Interstitial ordering on the triangular lattice, with V₁, V₃ and V₄

The infinite triangular lattice consists of the integer points (x, y), with metric R² = x² + xy + y². Each site has an occupation n = 0 or 1, and H = Σ V nᵢnⱼ, counting each pair once, with couplings labelled by symmetry class. The particles model guest atoms in one gallery of a layered host, ignoring any lower symmetry of the host.

class | R² | example | pairs per site
1 | 1 | (0,0) to (1,0) | 3
3 | 4 | (0,0) to (2,0) | 3
4 | 7 | (0,0) to (2,1) | 6

Bound the least energy per site E₀ at each filling θ from 0 to 1/2, for (V₁, V₃, V₄) = (10, 1, 2), (5, −3, 1), (5, −1, 3), (8, 1, −1) and (6, −1, −1).

With spatial averages θ = ⟨n⟩ and P = ⟨nᵢnⱼ⟩, the energy per site is E = 3V₁P₁ + 3V₃P₃ + 6V₄P₄. An inequality that holds in every state of a small cluster can be averaged over all the cluster's symmetry images. That makes it a linear constraint on these moments in any configuration, periodic or not. Below, a, b, c, … are the values on a cluster's sites, in order, and brackets give the classes of their pairs. Coexisting domains of two structures attain the chord between their points (θ, E). Kanamori's method proves a chord to be E₀ by writing E minus the chord as a sum of nonnegative terms.

For (10, 1, 2), E = 30P₁ + 3P₃ + 12P₄. A search of periodic cells suggests these structures, with moments (θ, P₁, P₃, P₄):
I: the empty lattice; (0, 0, 0, 0); E = 0
II: particles only where x − y ≡ 0 mod 3 (3-site √3×√3 cell); (1/3, 0, 0, 0); E = 0
III: vacancies only where x − y ≡ 0 mod 3 (3-site √3×√3 cell); (2/3, 1/3, 1/3, 1/3); E = 15

Chord I–II is exact, as E = 30P₁ + 3P₃ + 12P₄ ≥ 0.
On the equilateral triangle a (3,0), b (0,1), c (1,3) [all pairs in class 4], the integer N = a+b+c has ⟨N⟩ = 3θ and ⟨N²⟩ = 3θ + 6P₄, so (N−1)(N−2) ≥ 0 gives L₁ = 1 − 3θ + 3P₄ ≥ 0.
On the equilateral triangle a (0,0), b (2,0), c (0,2) [all pairs in class 3], (a+b+c−1)(a+b+c−2) ≥ 0 gives L₂ = 1 − 3θ + 3P₃ ≥ 0.
On (0,0), (1,0), (0,1) [all pairs in class 1], (a+b+c−1)(a+b+c−2) ≥ 0 gives L₃ = 1 − 3θ + 3P₁ ≥ 0.
Chord II–III is exact, as E − (45θ − 15) = 4L₁ + L₂ + 10L₃ ≥ 0.

So at chemical potential μ the ground state has θ = 1/3 for 0 < μ < 45. A linear program at fixed θ also bounds E₀, starting from the range that the one-site moment leaves each term alone (Fréchet's inequalities). At the θ of II these already give E₀ ≥ 0, which it attains. The L add nothing there.

For (5, −3, 1), E = 15P₁ − 9P₃ + 6P₄. The candidates are:
I: θ = 0, E = 0
IV: particles only at (0,0), with periods (2,0), (0,2) (4-site 2×2 cell); (1/4, 0, 1/4, 0); E = −9/4
V: particles only where y ≡ 0 mod 2 (2-site cell); (1/2, 1/6, 1/2, 1/6); E = −1

On (0,0), (2,0) [in class 3], L₄ = ⟨b(1−a)⟩ = θ − P₃ ≥ 0.
Chord I–IV is exact, as E + 9θ = 9L₄ + 15P₁ + 6P₄ ≥ 0.
On a (1,−1), b (1,0), c (3,0), d (0,1), e (0,2) [ab, bd, de in class 1; ad, be in a further class 2, with R² = 3; bc in 3; ac, ae, cd, ce in 4], N = a−b+2c+d+e has ⟨N⟩ = 4θ and ⟨N²⟩ = 8θ − 2P₁ − 4P₃ + 14P₄, so (N−1)(N−2) ≥ 0 gives L₅ = 1 − 2θ − P₁ − 2P₃ + 7P₄ ≥ 0.
On a (−1,0), b (0,0), c (1,0), d (0,1), e (1,1) [ab, bc, bd, cd, ce, de in 1; ad, be in 2; ac in 3; ae in 4], N = b+2c+d+e−a has ⟨N⟩ = 4θ and ⟨N²⟩ = 8θ + 14P₁ − 4P₃ − 2P₄, so (N−1)(N−2) ≥ 0 gives L₆ = 1 − 2θ + 7P₁ − 2P₃ − P₄ ≥ 0.
Chord IV–V is exact, as E − (5θ − 7/2) = 2L₄ + (19/16)L₅ + (37/16)L₆ ≥ 0.
So θ = 1/4 for −9 < μ < 5.

For (5, −1, 3), E = 15P₁ − 3P₃ + 18P₄. The candidates are:
I: θ = 0, E = 0
IV: θ = 1/4, E = −3/4
II: θ = 1/3, E = 0
V: θ = 1/2, E = 4

Chord I–IV is exact, as E + 3θ = 3L₄ + 15P₁ + 18P₄ ≥ 0.
On a (0,0), b (1,0), c (2,0), d (−1,1), e (0,1), f (0,2) [ab, ad, ae, bc, be, de, ef in 1; bd, bf, ce, df in 2; ac, af, cf in 3; cd in 4], N = a+b+c+d+e−f has ⟨N⟩ = 4θ and ⟨N²⟩ = 6θ + 10P₁ − 2P₃ + 2P₄, so (N−1)(N−2) ≥ 0 gives L₇ = 1 − 3θ + 5P₁ − P₃ + P₄ ≥ 0.
Chord IV–II is exact, as E − (9θ − 3) = 3L₇ + 15P₄ ≥ 0.
Chord II–V is exact, as E − (24θ − 8) = 5L₁ + 3L₇ ≥ 0.
So θ = 1/4 for −3 < μ < 9 and θ = 1/3 for 9 < μ < 24. At θ = 1/2 the linear program's bound, with Fréchet's inequalities always kept, drops from 4 to 23/7 without L₁. No other single L matters there.

For (8, 1, −1), E = 24P₁ + 3P₃ − 6P₄. The candidates are:
I: θ = 0, E = 0
VI: particles only where 2x − y ≡ 0 mod 7 (7-site √7×√7 cell); (1/7, 0, 0, 1/14); E = −3/7
VII: particles only where x − y ≡ 0 mod 5 (5-site cell); (1/5, 0, 0, 1/15); E = −2/5
II: θ = 1/3, E = 0
VIII: particles only where x − y ≡ 0, 1 mod 4 (4-site cell); (1/2, 1/6, 1/6, 1/3); E = 5/2

On (0,0), (2,1), (1,2) [bc in 1; ab, ac in 4], (b+c−a)(b+c−a−1) ≥ 0 gives L₈ = θ + P₁ − 2P₄ ≥ 0.
Chord I–VI is exact, as E + 3θ = 3L₈ + 21P₁ + 3P₃ ≥ 0.
On a (0,0), b (1,0), c (2,0), d (0,1), e (1,1), f (2,1), g (0,2), k (1,2), add these lines, whose means follow the arrows:
  6a − (b + c + d + e + f + g + k) → −θ
  7(ef + ek + fk) + bc + bd + be + ce + cf + de + dg + eg + gk → 30P₁
  bk + cg + df → 3P₃
  −6(af + ak) → −12P₄
  bf + bg + cd + ck + dk + fg − 6ae → 0, in class 2
Over 2⁸ states the least sum is −1, so L₉ = 1 − θ + 30P₁ + 3P₃ − 12P₄ ≥ 0.
Chord VI–VII is exact, as E − ((1/2)θ − 1/2) = (1/2)L₉ + 9P₁ + (3/2)P₃ ≥ 0.
On a (0,0), b (1,0), c (2,0), d (0,1), e (1,1), f (0,2), g (2,2), add:
  3g − (a + b + c + d + e + f) → −3θ
  4(bd + be + de) + ab + ad + bc + ce + df + ef → 18P₁
  ac + af + cf → 3P₃
  −3(bg + dg) → −6P₄
  ae + bf + cd − 3eg → 0, in class 2
Over 2⁷ states the least sum is −1, so L₁₀ = 1 − 3θ + 18P₁ + 3P₃ − 6P₄ ≥ 0.
Chord VII–II is exact, as E − (3θ − 1) = L₁₀ + 6P₁ ≥ 0.
On a (2,−1), b (0,0), c (1,0), d (2,0), e (0,1), f (1,2) [ac, ad, bc, be, cd, ce in 1; ab, de, df, ef in 2; ae, bd, cf in 3; af, bf in 4], N = a+b+c+d+e−f has ⟨N⟩ = 4θ and ⟨N²⟩ = 6θ + 12P₁ + 2P₃ − 4P₄, so (N−1)(N−2) ≥ 0 gives L₁₁ = 1 − 3θ + 6P₁ + P₃ − 2P₄ ≥ 0.
Chord II–VIII is exact, as E − (15θ − 5) = 2L₃ + 3L₁₁ ≥ 0.
So θ = 1/7 for −3 < μ < 1/2, θ = 1/5 for 1/2 < μ < 3 and θ = 1/3 for 3 < μ < 15. At θ = 1/2 the linear program's bound drops from 5/2 to 47/22 without L₃. No other single L matters there.

For (6, −1, −1), E = 18P₁ − 3P₃ − 6P₄. The candidates are:
I: θ = 0, E = 0
IV: θ = 1/4, E = −3/4
IX: particles only at (0,0), (3,0), (1,1), (0,2), (2,2), (2,3), with periods (4,0), (0,4) (16-site 4×4 cell); (3/8, 1/16, 1/8, 3/16); E = −3/8
V: θ = 1/2, E = 1/2

On a (0,−1), b (1,0), c (2,0), d (0,1), e (1,1) [bc, bd, be, ce, de in 1; ab, cd in 2; ad in 3; ac, ae in 4], N = b+c+d+e−a has ⟨N⟩ = 3θ and ⟨N²⟩ = 5θ + 10P₁ − 2P₃ − 4P₄, so N(N−1) ≥ 0 gives L₁₂ = θ + 5P₁ − P₃ − 2P₄ ≥ 0.
Chord I–IV is exact, as E + 3θ = 3L₁₂ + 3P₁ ≥ 0.
On a (2,−1), b (0,0), c (1,0), d (2,0), e (0,1), f (1,1), g (2,1), k (0,2), l (1,2), add:
  3(a + b) + c − 2(d + e + g + k + l) − 3f → −6θ
  5(fg + fk + fl) + 4(gl + kl) + 3(ac + bc) + 2(df + ef) + cd + ce + dg + ek − cf → 36P₁
  dk + eg − 2cl − 3(ag + bk) → −6P₃
  −3(ak + al + bg + bl) → −12P₄
  4gk + 3ab + de + dl + el − 2(cg + ck) − 3(af + bf) → 0, in class 2
Over 2⁹ states the least sum is −3, so L₁₃ = 1 − 2θ + 12P₁ − 2P₃ − 4P₄ ≥ 0.
Chord IV–IX is exact, as E − (3θ − 3/2) = (3/2)L₁₃ ≥ 0.
On the sites of L₁₃, add:
  3(a + b) − 3(d + e + g + k + l) − 5f → −14θ
  5(fg + fk + fl) + 4(gl + kl) + 3(ac + bc) + 2(df + ef) + cd + ce + dg + ek − cf → 36P₁
  dk + eg − 2cl − 3(ag + bk) → −6P₃
  −3(ak + al + bg + bl) → −12P₄
  4gk + 3ab + de + dl + el − 2(cg + ck) − 3(af + bf) → 0, in class 2
Over 2⁹ states the least sum is −6, so L₁₄ = 3 − 7θ + 18P₁ − 3P₃ − 6P₄ ≥ 0.
Chord IX–V is exact, as E − (7θ − 3) = L₁₄ ≥ 0.
So θ = 1/4 for −3 < μ < 3 and θ = 3/8 for 3 < μ < 7. At θ = 1/2 the linear program's bound drops from 1/2 to 0 without L₁₄. No other single L matters there.

The searches whose results were kept took 0.7 s.